Choosing moments to bound the energy of an eight-site piece of the triangular lattice in the Hubbard model

The sites, with one orbital each, lie on a triangular grid:

 1   2   3   4
       5   6   7
             8

The 12 nearest-neighbour bonds are 1–2–3–4, 5–6–7–8, 2–5, 3–5, 3–6, 4–6, 4–7 and 6–8. The Hamiltonian is H = −t Σ hᵢⱼ + U Σ nᵢ↑nᵢ↓, where hᵢⱼ = Σσ (c†ᵢσ cⱼσ + h.c.) hops along a bond. Here t = 1 and U = 6, so energies are in units of t.

E₀ is the lowest energy of this finite lattice model with four electrons. Which of nine families of constraints raise a lower bound on it most?

Bounds are rounded outwards (lower ones down, upper ones up). Unless stated otherwise, gaps and percentages come from the printed numbers.

The one-electron levels are −3.412, −1.754, −0.483, −0.099, 1 (twice), 1.794 and 1.954, so four free electrons close a shell below a gap of 1.271, at a total of −10.33. With the interaction, the best determinant found, which breaks spin symmetry with |n↑ − n↓| up to 0.48, gives E₀ ≤ −7.43598, and a Lanczos vector of spin 0 over 784 determinants gives E₀ ≤ −8.46952. Their difference, 1.03354, serves as the correlation energy.

A ground state makes the matrix ⟨A†B⟩ positive semidefinite for A, B in any list of operators, and has ⟨A†(Σnᵢ − 4)⟩ = 0, so the least ⟨H⟩ under these conditions is a lower bound. The first list has 1, cᵢσ, nᵢ, nᵢ↑nᵢ↓, cᵢ↑cᵢ↓, the spins Sᵢ and their adjoints. Averaging over spin rotations leaves 212 unknown moments, and the bound is −10.33299, which up to rounding is no better than dropping the interaction. No state has the optimal moments found. They make site 2 empty, single and double with probabilities p₀ = 0.276, p₁ = 0.724 and p₂ = 0.000, for which Cauchy–Schwarz limits √(⟨h₁₂⟩² + ⟨h₂₃⟩² + ⟨h₂₅⟩²) to √(8p₁)(√p₀ + √p₂) = 1.26, yet they have √(0.751² + 1.082² + 1.149²) = 1.75.

At site 2 the equations of motion are
  [c₂↑, H] = −c₁↑ − c₃↑ − c₅↑ + 6n₂↓c₂↑,
  [n₂↓c₂↑, H] = 6n₂↓c₂↑ − (n₂↓c₁↑ − S⁻₂c₁↓ + c†₁↓c₂↑c₂↓) − (n₂↓c₃↑ − S⁻₂c₃↓ + c†₃↓c₂↑c₂↓) − (n₂↓c₅↑ − S⁻₂c₅↓ + c†₅↓c₂↑c₂↓).
They suggest some of these nine candidates, each taken together with adjoints, spin-rotated images and i ↔ j:
- Hubbard operators: nᵢ↓cᵢ↑ on the 8 sites
- bond hops: c†ᵢσ cⱼσ′ on the 12 bonds
- spin-dressed electrons: Sᶻᵢcⱼ↑ + S⁻ᵢcⱼ↓ on the 12 bonds
- pair-dressed holes: c†ⱼ↓cᵢ↑cᵢ↓ on the 12 bonds
- spin-dressed Hubbard operators: Sᶻᵢ(nⱼ↓ − ½)cⱼ↑ + S⁻ᵢ(nⱼ↑ − ½)cⱼ↓ on the 12 bonds
- distant spin dressings: Sᶻᵢcₖ↑ + S⁻ᵢcₖ↓ on the 10 pairs i, k two bonds apart
- distant charge dressings: nᵢcₖ↑ on the 10 pairs i, k two bonds apart
- three-site density matrices: ρ ⪰ 0 on the 19 connected triples
- stationarity conditions: ⟨[H, A†B]⟩ = 0, true of any eigenstate, for A and B of the form cᵢ↑ or nᵢ↓cᵢ↑

Each round tries every candidate left. The table gives the share of the remaining gap that it closes, and the best is kept. A row ends when its family is kept, and too large means over 3500 moments. We stop after six rounds. Figures for sets whose bounds aren't printed use unrounded values.

candidate | round 1 | round 2 | round 3 | round 4 | round 5 | round 6
Hubbard operators | 74%
bond hops | 69% | 34% | 13% | 8% | 9% | too large
spin-dressed electrons | 0% | 74%
pair-dressed holes | 62% | 27% | 22% | 18% | too large | too large
spin-dressed Hubbard operators | 0% | 52% | 44% | 51%
distant spin dressings | 0% | 41% | 51%
distant charge dressings | 0% | 20% | 16% | 13% | too large | too large
three-site density matrices | 71% | 58% | 51% | 47% | 45%
stationarity conditions | 0% | 23% | 4% | 3% | 2% | 5%

round | added | moments | largest block | seconds for the kept set | E₀ ≥ | gap/correlation energy
1 | Hubbard operators | 296 | 16 | 0.07 | −8.94945 | 46%
2 | spin-dressed electrons | 789 | 40 | 0.3 | −8.59339 | 12%
3 | distant spin dressings | 1469 | 60 | 1.7 | −8.53074 | 5.9%
4 | spin-dressed Hubbard operators | 2545 | 84 | 7.3 | −8.49934 | 2.9%
5 | three-site density matrices | 3323 | 84 | 18 | −8.48603 | 1.6%
6 | stationarity conditions | 3368 | 84 | 22 | −8.48523 | 1.5%

The spin-dressed electrons work together with the Hubbard operators: they raise the bound by under 0.001 in round 1, but by 0.35606 in round 2. Once the Hubbard operators are in, the gain from three-site density matrices falls from 1.316 to 0.277. Leaving one family out of the final set multiplies its gap by 14 (Hubbard operators), 3.8 (spin-dressed electrons), 2.4 (distant spin dressings), 1.93 (spin-dressed Hubbard operators), 1.86 (three-site density matrices) and 1.05 (stationarity conditions).

Here are some uncertified moments of the optima found, beside the trial state's. Spin correlations are left out where the energy needn't fix them yet.

moment | round 1 | round 2 | round 6 | trial state
⟨n₁⟩ | 0.441 | 0.379 | 0.363 | 0.362
⟨n₂⟩ | 0.632 | 0.602 | 0.611 | 0.610
⟨n₃⟩ | 0.524 | 0.538 | 0.533 | 0.534
⟨n₄⟩ | 0.394 | 0.425 | 0.424 | 0.423
⟨n₅⟩ | 0.461 | 0.511 | 0.516 | 0.519
⟨n₁↑n₁↓⟩ | 0.002 | 0.002 | 0.003 | 0.003
⟨n₂↑n₂↓⟩ | 0.011 | 0.027 | 0.031 | 0.032
⟨n₃↑n₃↓⟩ | 0.016 | 0.024 | 0.026 | 0.026
⟨n₄↑n₄↓⟩ | 0.009 | 0.011 | 0.012 | 0.013
⟨n₅↑n₅↓⟩ | 0.009 | 0.016 | 0.019 | 0.019
⟨h₁₂⟩ | 0.944 | 0.848 | 0.853 | 0.849
⟨h₂₃⟩ | 0.785 | 0.833 | 0.859 | 0.864
⟨h₂₅⟩ | 0.881 | 0.919 | 0.933 | 0.936
⟨h₃₄⟩ | 0.559 | 0.547 | 0.505 | 0.497
⟨h₃₅⟩ | 0.946 | 0.941 | 0.942 | 0.945
⟨S₁·S₂⟩ | – | −0.068 | −0.073 | −0.074
⟨S₂·S₃⟩ | – | −0.115 | −0.120 | −0.119
⟨S₂·S₅⟩ | – | −0.136 | −0.146 | −0.148
⟨S₃·S₄⟩ | – | −0.035 | −0.032 | −0.028

The mean occupations per one-electron orbital, each rounded on its own, are:

level | round 1 | round 2 | round 6 | trial state
−3.412 | 1.899 | 1.911 | 1.895 | 1.896
−1.754 | 1.579 | 1.720 | 1.784 | 1.793
−0.483 | 0.484 | 0.168 | 0.109 | 0.097
−0.099 | 0.025 | 0.067 | 0.055 | 0.051
1.000 | 0.005 | 0.041 | 0.046 | 0.047
1.794 | 0.002 | 0.022 | 0.029 | 0.030
1.954 | 0.002 | 0.031 | 0.036 | 0.038

With the multipliers checked in interval arithmetic, the families kept give −8.48523 ≤ E₀ ≤ −8.46952. For other values of U, here is the bracket with the first list and Hubbard operators, and the share of it that one more family closes.

U | −8 | −2 | 1 | 2 | 4 | 8 | 16
E₀ ≤ | −19.284 | −11.697 | −9.839 | −9.442 | −8.861 | −8.193 | −7.622
E₀ ≥ | −19.868 | −11.840 | −9.876 | −9.562 | −9.173 | −8.810 | −8.576
bond hops | 5% | 22% | 35% | 36% | 35% | 33% | 34%
spin-dressed electrons | 18% | 53% | 75% | 75% | 75% | 74% | 74%
pair-dressed holes | 26% | 34% | 43% | 40% | 33% | 22% | 13%
spin-dressed Hubbard operators | 16% | 28% | 54% | 54% | 52% | 54% | 60%
distant spin dressings | 11% | 35% | 53% | 52% | 46% | 36% | 23%
distant charge dressings | 16% | 31% | 34% | 30% | 24% | 17% | 11%
three-site density matrices | 32% | 45% | 55% | 54% | 56% | 59% | 60%
stationarity conditions | 8% | 8% | 14% | 17% | 21% | 23% | 19%